Gap of a frustration-free condensate with 4 modes

N bosons with annihilators a, b, c, d have the Hamiltonian H/N, where H = B₁†B₁ + B₂†B₂ + 2B₃†B₃ + B₄†B₄ + B₅†B₅ + 2B₆†B₆ + B₇†B₇ and
B₁ = a² − ab
B₂ = a² − bc
B₃ = ac − c²
B₄ = ad − bd
B₅ = b² − bd
B₆ = bd − c²
B₇ = c² − d²
Bound the least nonzero level Δ as N → ∞.

All bounds are rounded outwards (lower ones down, upper ones up). The percentage width comes from the printed bounds.

H is a sum of positive terms hᵢⱼ, one for each pair of particles. On monomials in the creation operators it acts by differentiation, and is an integer matrix. Two particles: H = [[4,−1,−1], [−2,1,0], [−2,0,1]] on a²,ab,bc; H = [[2,0,0,0,−4,0], [0,1,0,−1,0,0], [0,0,2,−1,0,0], [0,−1,−2,4,−4,0], [−2,0,0,−2,10,−2], [0,0,0,0,−2,2]] on ac,ad,b²,bd,c²,d²; and H = 0 on any other pair. So a pair term has norm at most 12.19.

Upper bounds. A condensate φ on which every B vanishes has zero energy. Move one boson to an eigenvector of the weighted sum of ∇B∇Bᵀ/|φ|². That state is an eigenstate of H/N up to an error of order 1/√N, so each nonzero eigenvalue x is at least Δ. For example, by amplitudes a:b:c:d,
1:1:1:1 has [[8,−4,−4,0], [−4,6,−3,1], [−4,−3,15,−8], [0,1,−8,7]]/4, x(16x³ − 144x² + 355x − 216) = 0, so Δ ≤ 0.9111.

Lower bounds. H² sums products of pair terms that coincide (≥ 0), share one particle (T) or are disjoint (R ≥ 0). If T + tR ≥ κH for n particles and some fixed t, averaging over the n-subsets of N particles gives T + tR(n − 3)/(N − 3) ≥ κH(N − 2)/(n − 2). For large N the left side is at most H², so Δ ≥ κ/(n − 2).

Lower bounds on Δ as n grows. Knabe's version uses only the n-particle gap ε and the pair term's norm, and the other columns are κ/(n − 2):
n | largest matrix | gap ε of H ≥ | Knabe (ε − 12.19)/(n − 2) | t = 0 | t = 1 | t = 100 | seconds
3 | 20 | 1.142 | none | fails (≈ −2.7) | fails (≈ −2.7) | fails (≈ −2.7) | 0.02
4 | 35 | 2.301 | none | fails (≈ −0.82) | fails (≈ −0.29) | 0.838 | 0.03
5 | 56 | 3.287 | none | fails (≈ −0.19) | 0.221 | 0.892 | 0.04
7 | 120 | 5.159 | none | 0.220 | 0.538 | 0.9030 | 0.08
10 | 286 | 7.914 | none | 0.467 | 0.693 | 0.9066 | 0.4

So 0.9066 ≤ Δ ≤ 0.9111, a width of 0.49% of the upper bound. A worst state (uncertified) at n = 10, t = 100 has mean composition 24:26:23:27%, against 25:25:25:25% for the best condensate above.